Anticommuting sets for the XYZ model on an open chain of three sites

Each site has a spin ½ with Pauli matrices X, Y, Z, and a string is a product of these. Enclose the lowest eigenvalue E₀ of
  (a) H = X₁X₂ + X₂X₃ + Y₁Y₂ + Y₂Y₃ + 3Z₁Z₂ + 3Z₂Z₃
  (b) H = 3X₁X₂ + 3X₂X₃ + 2Y₁Y₂ + 2Y₂Y₃ + Z₁Z₂ + Z₂Z₃
  (c) H = −X₁X₂ − X₂X₃ − 2Y₁Y₂ − 2Y₂Y₃ + Z₁Z₂ + Z₂Z₃
  (d) H = −X₁X₂ − X₂X₃ − 2Y₁Y₂ − 2Y₂Y₃ + 4Z₁Z₂ + 4Z₂Z₃

Bounds are rounded outwards (lower ones down, upper ones up). Percentages come from the rounded numbers as printed.

(a) Giving each term its own lowest eigenvalue, E₀ ≥ −10. These terms anticommute:
  X₁X₂ with Y₂Y₃, Z₂Z₃
  X₂X₃ with Y₁Y₂, Z₁Z₂
  Y₁Y₂ with Z₂Z₃
  Y₂Y₃ with Z₁Z₂
A sum Σ aP of mutually anticommuting strings squares to Σ a², so it is at least −√(Σ a²). Splitting the terms into such groups,
  X₁X₂ + 3Z₂Z₃ ≥ −√(1 + 9) = −√10
  3Z₁Z₂ + Y₂Y₃ ≥ −√(9 + 1) = −√10
  Y₁Y₂ + X₂X₃ ≥ −√(1 + 1) = −√2
and E₀ ≥ −√2 − 2√10 ≥ −7.7388.

Putting a = ⟨P⟩ gives Σ⟨P⟩² ≤ 1 on any such set. These inequalities can be added with weights, even where the sets overlap. The weighted sets
  1 × {X₂X₃, Z₁Z₂}
  1 × {X₁X₂, Z₂Z₃}
  1 × {Y₁Y₂, Z₂Z₃}
  1 × {Y₂Y₃, Z₁Z₂}
add up to ⟨X₁X₂⟩² + ⟨X₂X₃⟩² + ⟨Y₁Y₂⟩² + ⟨Y₂Y₃⟩² + 2⟨Z₁Z₂⟩² + 2⟨Z₂Z₃⟩² ≤ 4. By Cauchy–Schwarz, with each squared coupling divided by its coefficient in that sum,
  ⟨H⟩² ≤ 4·(1 + 1 + 1 + 1 + 9/2 + 9/2) = 52,
so E₀ ≥ −2√13 ≥ −7.2112.

For an upper bound, take the state (unnormalized, with Z = 1 on ↑):
  |↑↓↓⟩ − 4|↓↑↓⟩ + |↓↓↑⟩ on sites 1, 2 and 3, with ⟨X₁X₂⟩ = ⟨Y₁Y₂⟩ = ⟨X₂X₃⟩ = ⟨Y₂Y₃⟩ = −4/9, ⟨Z₁Z₂⟩ = ⟨Z₂Z₃⟩ = −8/9
This gives ⟨H⟩ = −4/9 − 4/9 − 4/9 − 4/9 + 3·(−8/9) + 3·(−8/9) = −64/9 ≤ −7.1111.

Hence −7.2112 ≤ E₀ ≤ −7.1111, a gap of 1.4% of the trial energy's depth below the spectrum's mean (at 0). Numerically (uncertified) E₀ ≈ −7.1231, so the lower bound has 88% of the slack.

(b) Term by term, E₀ ≥ −12. Grouping the terms,
  3X₁X₂ + Z₂Z₃ ≥ −√(9 + 1) = −√10
  Z₁Z₂ + 2Y₂Y₃ ≥ −√(1 + 4) = −√5
  2Y₁Y₂ + 3X₂X₃ ≥ −√(4 + 9) = −√13
and E₀ ≥ −√5 − √10 − √13 ≥ −9.0039.

The weighted sets
  1 × {X₂X₃, Z₁Z₂}
  2 × {X₂X₃, Y₁Y₂}
  1 × {X₁X₂, Z₂Z₃}
  2 × {X₁X₂, Y₂Y₃}
add up to 3⟨X₁X₂⟩² + 3⟨X₂X₃⟩² + 2⟨Y₁Y₂⟩² + 2⟨Y₂Y₃⟩² + ⟨Z₁Z₂⟩² + ⟨Z₂Z₃⟩² ≤ 6. By Cauchy–Schwarz,
  ⟨H⟩² ≤ 6·(9/3 + 9/3 + 4/2 + 4/2 + 1 + 1) = 72,
so E₀ ≥ −6√2 ≥ −8.4853.

For an upper bound, take the state:
  |↑↑↑⟩ − 4|↑↓↓⟩ + 6|↓↑↓⟩ − 4|↓↓↑⟩ on sites 1, 2 and 3, with ⟨X₁X₂⟩ = ⟨X₂X₃⟩ = −56/69, ⟨Y₁Y₂⟩ = ⟨Y₂Y₃⟩ = −40/69, ⟨Z₁Z₂⟩ = ⟨Z₂Z₃⟩ = −35/69
This gives ⟨H⟩ = 3·(−56/69) + 3·(−56/69) + 2·(−40/69) + 2·(−40/69) − 35/69 − 35/69 = −566/69 ≤ −8.2028.

Hence −8.4853 ≤ E₀ ≤ −8.2028, a gap of 3.4% of the trial energy's depth below the spectrum's mean (at 0). Numerically E₀ ≈ −8.2262, so the lower bound has 92% of the slack.

(c) Term by term, E₀ ≥ −8. Grouping the terms,
  −X₁X₂ + Z₂Z₃ ≥ −√(1 + 1) = −√2
  Z₁Z₂ − 2Y₂Y₃ ≥ −√(1 + 4) = −√5
  −2Y₁Y₂ − X₂X₃ ≥ −√(4 + 1) = −√5
and E₀ ≥ −√2 − 2√5 ≥ −5.8864.

The weighted sets
  1 × {X₂X₃, Y₁Y₂}
  1 × {Y₁Y₂, Z₂Z₃}
  1 × {X₁X₂, Y₂Y₃}
  1 × {Y₂Y₃, Z₁Z₂}
add up to ⟨X₁X₂⟩² + ⟨X₂X₃⟩² + 2⟨Y₁Y₂⟩² + 2⟨Y₂Y₃⟩² + ⟨Z₁Z₂⟩² + ⟨Z₂Z₃⟩² ≤ 4. By Cauchy–Schwarz,
  ⟨H⟩² ≤ 4·(1 + 1 + 4/2 + 4/2 + 1 + 1) = 32,
so E₀ ≥ −4√2 ≥ −5.6569.

For an upper bound, take the state:
  |↑↑↑⟩ − 4|↑↓↓⟩ − 7|↓↑↓⟩ − 4|↓↓↑⟩ on sites 1, 2 and 3, with ⟨X₁X₂⟩ = ⟨X₂X₃⟩ = 24/41, ⟨Y₁Y₂⟩ = ⟨Y₂Y₃⟩ = 32/41, ⟨Z₁Z₂⟩ = ⟨Z₂Z₃⟩ = −24/41
This gives ⟨H⟩ = −24/41 − 24/41 − 2·(32/41) − 2·(32/41) − 24/41 − 24/41 = −224/41 ≤ −5.4634.

Hence −5.6569 ≤ E₀ ≤ −5.4634, a gap of 3.5% of the trial energy's depth below the spectrum's mean (at 0). Numerically E₀ ≈ −5.4641, so the lower bound has over 99% of the slack.

(d) Term by term, E₀ ≥ −14. Grouping the terms,
  −X₁X₂ + 4Z₂Z₃ ≥ −√(1 + 16) = −√17
  4Z₁Z₂ − 2Y₂Y₃ ≥ −√(16 + 4) = −2√5
  −2Y₁Y₂ − X₂X₃ ≥ −√(4 + 1) = −√5
and E₀ ≥ −3√5 − √17 ≥ −10.8314.

The weighted sets
  1 × {X₂X₃, Z₁Z₂}
  1 × {X₁X₂, Z₂Z₃}
  2 × {Y₁Y₂, Z₂Z₃}
  2 × {Y₂Y₃, Z₁Z₂}
add up to ⟨X₁X₂⟩² + ⟨X₂X₃⟩² + 2⟨Y₁Y₂⟩² + 2⟨Y₂Y₃⟩² + 3⟨Z₁Z₂⟩² + 3⟨Z₂Z₃⟩² ≤ 6. By Cauchy–Schwarz,
  ⟨H⟩² ≤ 6·(1 + 1 + 4/2 + 4/2 + 16/3 + 16/3) = 100,
so E₀ ≥ −10.

For an upper bound, take the state:
  2|↑↑↓⟩ + 6|↑↓↑⟩ − |↑↓↓⟩ + 2|↓↑↑⟩ − 3|↓↑↓⟩ − |↓↓↑⟩ on sites 1, 2 and 3, with ⟨X₁X₂⟩ = ⟨Y₁Y₂⟩ = ⟨X₂X₃⟩ = ⟨Y₂Y₃⟩ = 6/11, ⟨Z₁Z₂⟩ = ⟨Z₂Z₃⟩ = −9/11
This gives ⟨H⟩ = −6/11 − 6/11 − 2·(6/11) − 2·(6/11) + 4·(−9/11) + 4·(−9/11) = −108/11 ≤ −9.8181.

Hence −10 ≤ E₀ ≤ −9.8181, a gap of 1.9% of the trial energy's depth below the spectrum's mean (at 0). Numerically E₀ ≈ −9.8487, so the lower bound has 83% of the slack.